Moment hierarchy for the spin-1/2 Heisenberg model on the trillium lattice

Spins 1/2 sit on the infinite trillium lattice (a chiral cubic net with three triangles at each site). Its 3D cell has four sites (A1 to A4), and A2(0,0,−1) is A2 shifted by (0,0,−1) cells. Each cell's twelve bonds are equivalent, with J = 1: A1–A2, A1–A2(0,0,−1), A1–A3, A1–A3(0,1,0), A1–A4, A1–A4(1,0,0), A2–A3, A2–A3(1,0,0), A2–A4(1,0,1), A2–A4(1,−1,1), A3–A4(0,−1,0), A3–A4(0,−1,1).
H = Σ J Sᵢ·Sⱼ counts each bond once, with ħ = 1. Bound the ground-state energy per site, e.

Bounds and proved ranges are rounded outwards (lower ends down, upper ends up), and a tiny safety margin can shift even round values. Gaps and percentages come from the printed numbers.

Let c be the mean of ⟨S·S⟩ over the bonds. Then e = 3c. Adding angular momenta shows 3c ≥ −3/4 on a triangle (A1, A2, A3). Multiplying by 1 gives e ≥ −0.7500.

Any state bounds e from above. These repeat a unit along the given cell vectors, perhaps with commuting or disjoint gates on top, so that interval arithmetic can evaluate them on the infinite lattice.
optimized unit | repeated by | e ≤
twelve unentangled spins | (1,0,0) (0,1,0) (0,0,3) | −0.375 + 10⁻⁶
twelve spins with 36 commuting gates exp(−iθSᶻSᶻ), one a bond, in local axes | (1,0,0) (0,1,0) (0,0,3) | −0.5049
one 16-site cluster | (1,0,1) (1,0,−1) (0,2,0) | −0.4564
one 16-site cluster joined by four 4-site gates | (1,0,1) (1,0,−1) (0,2,0) | −0.5007

The matrix ⟨P†Q⟩ over any list of operators is positive semidefinite in every state. A ground state averaged over symmetries keeps its energy, so entries can be equated under translations and 24 point operations, and many vanish or coincide by spin symmetries and time reversal. Optimizing over the remaining entries, or moments, is a semidefinite program, whose dual certificate is verified in interval arithmetic. The list is centred on A1, with 1 included, and reach is the sum of an operator's sites' distances from the centre, in bonds. For example, with A1, A2, A3 as sites 0 to 2, the matrix's real part, summed over components, includes
P \ Q | S₀ | S₁ | S₂ | iS₀×S₁ | iS₀×S₂
S₀ | 3/4 | c | c | −c | −c
S₁ | c | 3/4 | c | c | 0
S₂ | c | c | 3/4 | 0 | c
iS₀×S₁ | −c | c | 0 | 3/8 − (1/2)c | (1/2)c
iS₀×S₂ | −c | 0 | c | (1/2)c | 3/8 − (1/2)c

rung | operators added (how many) | moments | e ≥ | relative gap to −0.5049 | seconds
1 | Sᵢ to reach 1 (7) | 4 | −1.1251 | 123% | <0.1
2 | Sᵢ to reach 3 (79) | 54 | −1.1251 | 123% | <0.1
3 | Sᵢ·Sⱼ on bonds to reach 5 (126) | 254 | −0.7501 | 49% | 0.3
4 | Sᵢ×Sⱼ on bonds to reach 4 (60) | 420 | −0.6652 | 32% | 0.7
5 | rank-2 SᵢSⱼ on bonds to reach 4 (60) | 420 | −0.6652 | 32% | 0.8
6 | products of spins two steps apart to reach 2 (108) | 1162 | −0.6570 | 30% | 3
7 | three-spin products to reach 2 (60) | 1359 | −0.6397 | 27% | 3
8 | Sᵢ·Sⱼ on bonds to reach 8 (387); Sᵢ×Sⱼ on bonds to reach 6 (168); rank-2 SᵢSⱼ on bonds to reach 6 (168); three-spin products to reach 4 (252) | 5800 | −0.6218 | 23% | 120
Rank 2 is the symmetric traceless part of the tensor product, and pairs two steps apart get all three products. Three-spin products live on connected triples, as Sᵢ(Sⱼ·Sₖ) and Sᵢ·(Sⱼ×Sₖ). The levels of a six-arm star require 6c ≥ −2, but rungs 1 and 2 have −2.250 and −2.250. Rung 3 has −1.500. Here and below, a list inherits the bound of any list that it contains, where that is higher than its own solve gave.

Starting from rung 7's −0.6397, each group of operators is either dropped or extended by one shell, and the extensions' gains were used to choose rung 8:
operators | e ≥ if dropped | next reach (how many) | moments | e ≥ if extended
Sᵢ | −0.6499 | 4 (165) | 1988 | −0.6390
Sᵢ·Sⱼ on bonds | −0.6443 | 6 (168) | 1574 | −0.6387
Sᵢ×Sⱼ on bonds | −0.6513 | 5 (126) | 1979 | −0.6287
rank-2 SᵢSⱼ on bonds | −0.6397 | 5 (126) | 1979 | −0.6397
products of spins two steps apart | −0.6475 | 3 (270) | 2379 | −0.6352
three-spin products | −0.6570 | 3 (156) | 1614 | −0.6269
Dropping three-spin products costs most, 0.0173 or 13% of that rung's gap. Of the extensions that were run, that of three-spin products gains most, 0.0128 or 9.5% of that rung's gap. Adding Sᵢ·Sⱼ on bonds gained 0.375 at first, but only 0.0046 of that is lost by dropping them now.

Rung 8 raises the −0.7500 worked out above to −0.6218, with a separate certificate that isn't printed. So −0.6218 ≤ e ≤ −0.5049, which is 0.1299 to 0.2468 below the unentangled state's −0.375. Diagonalizing 16 sites with periods (1,0,1) (1,0,−1) (0,2,0) gives an uncertified −0.5843. Minimizing and maximizing a mean under rung 7 and e ≤ −0.5049 bounds it too.
symmetry-averaged mean | rung 8, uncertified | proved range
S·S on A1–A2(−1,0,0) (2 steps) | 0.014 | −0.073 to 0.097
S·S on A1–A1(1,0,0) (2 steps) | 0.093 | −0.148 to 0.233
S·S on A1–A2(1,0,0) (3 steps) | −0.103 | −0.286 to 0.174
S·S on A1–A1(1,1,0) (3 steps) | 0.043 | ≥ −0.305
S·S on A1–A2(−1,0,1) (4 steps) | 0.059 | ≥ −0.286

At other values of the spin S, rung 7 and a state with commuting gates, its repeating unit and angles chosen afresh for each row, give these bounds, beside the rung's uncertified means, all divided by S²:
S | e/S² ≥ | e/S² ≤ | relative gap | c | S·S on A1–A2(−1,0,0)
1 | −2.0503 | −1.7623 | 16% | −0.68 | 0.05
3/2 | −1.8623 | −1.6752 | 11% | −0.62 | 0.04
2 | −1.7691 | −1.6315 | 8.4% | −0.59 | 0.03
5/2 | −1.7137 | −1.6052 | 6.8% | −0.57 | 0.02
3 | −1.6768 | −1.5877 | 5.6% | −0.56 | 0.02